Moment hierarchy for the spin-3/2 Heisenberg model on the diamond-decorated Union Jack lattice, J = (1, 1, 1, 1, 1)

Spins 3/2 sit on the infinite Union Jack lattice with every bond replaced by a bonded pair of sites, each joined to both its ends. Its 2D cell has 14 sites (A, B, C1 to C4, D1 to D8), and C1(0,1) is C1 shifted by (0,1) cells. Each cell's 30 bonds form five symmetry classes:
class 1, J₁ = 1: A–C1, A–C1(0,1), A–C2, A–C2(1,0), A–C3, A–C3(1,0), A–C4, A–C4(0,1) (making a connected net)
class 2, J₂ = 1: C1–C4, C2–C3 (making dimers)
class 3, J₃ = 1: A–D1, A–D2, A–D3, A–D4, A–D5, A–D6(1,1), A–D7(1,1), A–D8 (making eight-arm stars)
class 4, J₄ = 1: B–D1(0,−1), B–D2(0,−1), B–D3(−1,0), B–D4(−1,0), B–D5, B–D6, B–D7, B–D8 (making eight-arm stars)
class 5, J₅ = 1: D1–D2, D3–D4, D5–D8, D6–D7 (making dimers)
H = Σ J Sᵢ·Sⱼ counts each bond once, with ħ = 1. Bound the ground-state energy per site, e.

Bounds and proved ranges are rounded outwards (lower ends down, upper ends up). Gaps and percentages come from the printed numbers.

Let c₁, c₂, c₃, c₄, c₅ be the means of ⟨S·S⟩ over each class. Then e = (4/7)c₁ + (1/7)c₂ + (4/7)c₃ + (4/7)c₄ + (2/7)c₅. Squares give a first bound. Their four-spin terms cancel by S×S = iS, and an unbonded pair is given its extreme S·S.
Let S be A's spin, and L₁ the sum over C1, C1(0,1), C2, C2(1,0), C3, C3(1,0), C4, C4(0,1) and L₃ the sum over D1, D2, D3, D4, D5, D6(1,1), D7(1,1), D8. For U = −22.8 S − 1.5 L₁ − 1.4 L₃ + iS×(0.9 L₁ + L₃) and V = 34.2 + S·(0.9 L₁ + L₃),
  0 ≤ U†·U + V² = 3119.04 + 167.49 S·L₁ + 174.04 S·L₃ + 5.2875 L₁² + 10.95 L₁·L₃ + 5.71 L₃².
On average S·L₁ = 8c₁, S·L₃ = 8c₃, L₁² ≤ 138 + 8c₂, L₁·L₃ ≤ 144 and L₃² ≤ 138 + 8c₅, so 1339.92 c₁ + 42.3 c₂ + 1392.32 c₃ + 45.68 c₅ ≥ −6213.495.
Let S be B's spin, and L₄ the sum over D1(0,−1), D2(0,−1), D3(−1,0), D4(−1,0), D5, D6, D7, D8. For U = −12.2 S − 1.5 L₄ + iS×L₄ and V = 18.3 + S·L₄,
  0 ≤ U†·U + V² = 893.04 + 93.6 S·L₄ + 6L₄².
On average S·L₄ = 8c₄ and L₄² ≤ 138 + 8c₅, so 748.8 c₄ + 48c₅ ≥ −1721.04.
Let S be C1's spin, and L₁ the sum over A, A(0,−1) and L₂ the spin of C4. For U = −2.5 S − 1.2 L₁ − 1.5 L₂ + iS×(0.8 L₁ + L₂) and V = 3.8 + S·(0.8 L₁ + L₂),
  0 ≤ U†·U + V² = 37.8775 + 13.52 S·L₁ + 16.1 S·L₂ + 3.84 L₁² + 9.6 L₁·L₂ + 6L₂².
On average S·L₁ = 2c₁, S·L₂ = c₂, L₁² ≤ 12, L₁·L₂ = 2c₁ and L₂² = 3.75, so 46.24 c₁ + 16.1 c₂ ≥ −106.4575.
Let S be D1's spin, and L₃ the spin of A, L₄ the spin of B(0,1) and L₅ the spin of D2. For U = −2.5 S − 1.2 L₃ − 1.2 L₄ − 1.5 L₅ + iS×(0.8 L₃ + 0.8 L₄ + L₅) and V = 3.8 + S·(0.8 L₃ + 0.8 L₄ + L₅),
  0 ≤ U†·U + V² = 37.8775 + 13.52 S·L₃ + 13.52 S·L₄ + 16.1 S·L₅ + 3.84 L₃² + 7.68 L₃·L₄ + 9.6 L₃·L₅ + 3.84 L₄² + 9.6 L₄·L₅ + 6L₅².
On average S·L₃ = c₃, S·L₄ = c₄, S·L₅ = c₅, L₃² = 3.75, L₃·L₄ ≤ 2.25, L₃·L₅ = c₃, L₄² = 3.75, L₄·L₅ = c₄ and L₅² = 3.75, so 23.12 c₃ + 23.12 c₄ + 16.1 c₅ ≥ −106.4575.
Multiplying by 21/156250, 0.00025, 0.008462 and 0.01662 and adding gives e ≥ −3.93553 + R, with the remainder R = 0.00007 c₁ + 0.00094 c₂ + 0.00005 c₃ − 0.00003 c₄ − 0.000008 c₅ (rounded away from zero). Since c₁ ≥ −15/4, c₂ ≥ −15/4, c₃ ≥ −15/4, c₄ ≤ 9/4 and c₅ ≤ 9/4, R ≥ −0.00407. So e ≥ −3.9396.

Any state bounds e from above. These repeat a unit along the given cell vectors, perhaps with commuting or disjoint gates on top, so that interval arithmetic can evaluate them on the infinite lattice.
optimized unit | repeated by | e ≤
14 unentangled spins | (1,0) (0,1) | −2.8928
14 spins with 30 commuting gates exp(−iθSᶻSᶻ), one a bond, in local axes | (1,0) (0,1) | −3.0784
one 8-site, two 7-site and three 2-site clusters | (1,0) (0,2) | −2.9961
one 8-site, two 7-site and three 2-site clusters joined by four 2-site gates | (1,0) (0,2) | −3.0175

The matrix ⟨P†Q⟩ over any list of operators is positive semidefinite in every state. A ground state averaged over symmetries keeps its energy, so entries can be equated under translations and 16 point operations, and many vanish or coincide by spin symmetries and time reversal. Optimizing over the remaining entries, or moments, is a semidefinite program, whose dual certificate is verified in interval arithmetic. Lists are centred on A, B, C1 and D1, with 1 included, and reach is the sum of an operator's sites' distances from the centre, in bonds. For example, with A, C1, D1 as sites 0 to 2, the matrix's real part, summed over components, includes
P \ Q | S₀ | S₁ | S₂ | iS₀×S₁ | iS₀×S₂
S₀ | 15/4 | c₁ | c₃ | −c₁ | −c₃
S₁ | c₁ | 15/4 | ⟨S₁·S₂⟩ | c₁ | 0
S₂ | c₃ | ⟨S₁·S₂⟩ | 15/4 | 0 | c₃
iS₀×S₁ | −c₁ | c₁ | 0 | 225/16 − c₁ − ⟨(S₀·S₁)²⟩ | (15/4)⟨S₁·S₂⟩ − Re⟨(S₀·S₁)(S₀·S₂)⟩
iS₀×S₂ | −c₃ | 0 | c₃ | (15/4)⟨S₁·S₂⟩ − Re⟨(S₀·S₁)(S₀·S₂)⟩ | 225/16 − c₃ − ⟨(S₀·S₂)²⟩

rung | operators added (how many at each centre) | moments | e ≥ | relative gap to −3.0784 | uncertified c₁, c₂, c₃, c₄, c₅ | seconds
1 | Sᵢ to reach 1 (17+9+4+4) | 23 | −4.8215 | 57% | −3.75, 3.73, −3.75, −3.75, 3.73 | <0.1
2 | Sᵢ to reach 3 (89+61+44+32) | 159 | −4.8215 | 57% | −3.75, 3.74, −3.75, −3.75, 3.74 | 0.2
3 | Sᵢ·Sⱼ on bonds to reach 2 (24+12+5+5) | 208 | −4.8215 | 57% | −3.75, 3.74, −3.75, −3.75, 3.74 | 0.3
4 | Sᵢ×Sⱼ on bonds to reach 2 (24+12+5+5) | 246 | −3.3148 | 7.7% | −2.10, 0.74, −2.10, −2.18, 0.78 | 0.3
5 | rank-2 SᵢSⱼ on bonds to reach 2 (24+12+5+5) | 246 | −3.3148 | 7.7% | −2.10, 0.74, −2.10, −2.18, 0.78 | 0.4
6 | products of spins two steps apart to reach 2 (360+84+87+63) | 1304 | −3.1995 | 3.9% | −1.88, 0.16, −1.89, −1.99, 0.24 | 4
7 | Sᵢ to reach 5 (217+189+152+118); Sᵢ·Sⱼ on bonds to reach 6 (152+100+75+55); Sᵢ×Sⱼ on bonds to reach 4 (40+20+47+35); rank-2 SᵢSⱼ on bonds to reach 4 (40+20+47+35); products of spins two steps apart to reach 3 (360+84+171+123) | 4356 | −3.1960 | 3.8% | −1.87, 0.14, −1.90, −1.99, 0.27 | 37
Rank 2 is the symmetric traceless part of the tensor product, and pairs two steps apart get all three products. The levels of a bond require −c₂ ≥ −2.25, but rungs 1, 2 and 3 have −3.73, −3.74 and −3.74. Rung 4 has −0.74.

Starting from rung 6's −3.1995, each group of operators is either dropped or extended by one shell, and the extensions' gains were used to choose rung 7:
operators | e ≥ if dropped | next reach (how many) | moments | e ≥ if extended
Sᵢ | −4.1844 | 4 (105+77+132+100) | 1416 | −3.1989
Sᵢ·Sⱼ on bonds | −3.4203 | 3 (40+20+33+25) | 1675 | −3.1994
Sᵢ×Sⱼ on bonds | −3.4233 | 3 (40+20+33+25) | 2026 | −3.1990
rank-2 SᵢSⱼ on bonds | −3.1995 | 3 (40+20+33+25) | 2382 | −3.1988
products of spins two steps apart | −3.3148 | 3 (360+84+171+123) | 1459 | −3.1972
Dropping Sᵢ costs most, 0.9849 or 813% of that rung's gap. Of the extensions that were run, that of products of spins two steps apart gains most, 0.0023 or 1.9% of that rung's gap.

Rung 7 raises the −3.9396 worked out above to −3.1960, with a separate certificate that isn't printed. So −3.1960 ≤ e ≤ −3.0784, which is 0.1856 to 0.3032 below the unentangled state's −2.8928. Minimizing and maximizing a mean under rung 6 and e ≤ −3.0784 bounds it too.
symmetry-averaged mean | rung 7, uncertified | best trial state | proved range
c₁ | −1.872 | −2.335 | −2.423 to −0.966
c₂ | 0.139 | 2.249 | ≥ −2.485
c₃ | −1.897 | −2.323 | not run
c₄ | −1.992 | −2.416 | not run
c₅ | 0.267 | 2.249 | ≥ −1.829
S·S on A–B (2 steps) | 2.031 | not run | ≥ 1.206
S·S on A–A(1,0) (2 steps) | 2.076 | not run | ≥ 1.018
S·S on A–D1(1,0) (3 steps) | −1.726 | not run | −2.331 to −0.962
S·S on A–D6 (3 steps) | −1.723 | not run | not run
S·S on A–A(1,1) (4 steps) | 2.058 | not run | not run

At other values of J₂, rung 6 and a state with commuting gates, its repeating unit and angles chosen afresh for each row, give these bounds, beside some of the rung's uncertified means:
J₂ | e ≥ | e ≤ | relative gap | c₂ | S·S on A–B
0.25 | −3.3770 | −3.3195 | 1.7% | 2.25 | 2.02
0.5 | −3.2967 | −3.2391 | 1.8% | 2.25 | 2.02
0.75 | −3.2277 | −3.1588 | 2.2% | 1.30 | 2.03
1.25 | −3.2152 | −3.0496 | 5.4% | −1.05 | 2.03
1.5 | −3.2686 | −3.0805 | 6.1% | −1.87 | 2.03
2 | −3.4365 | −3.2139 | 6.9% | −2.71 | 2.02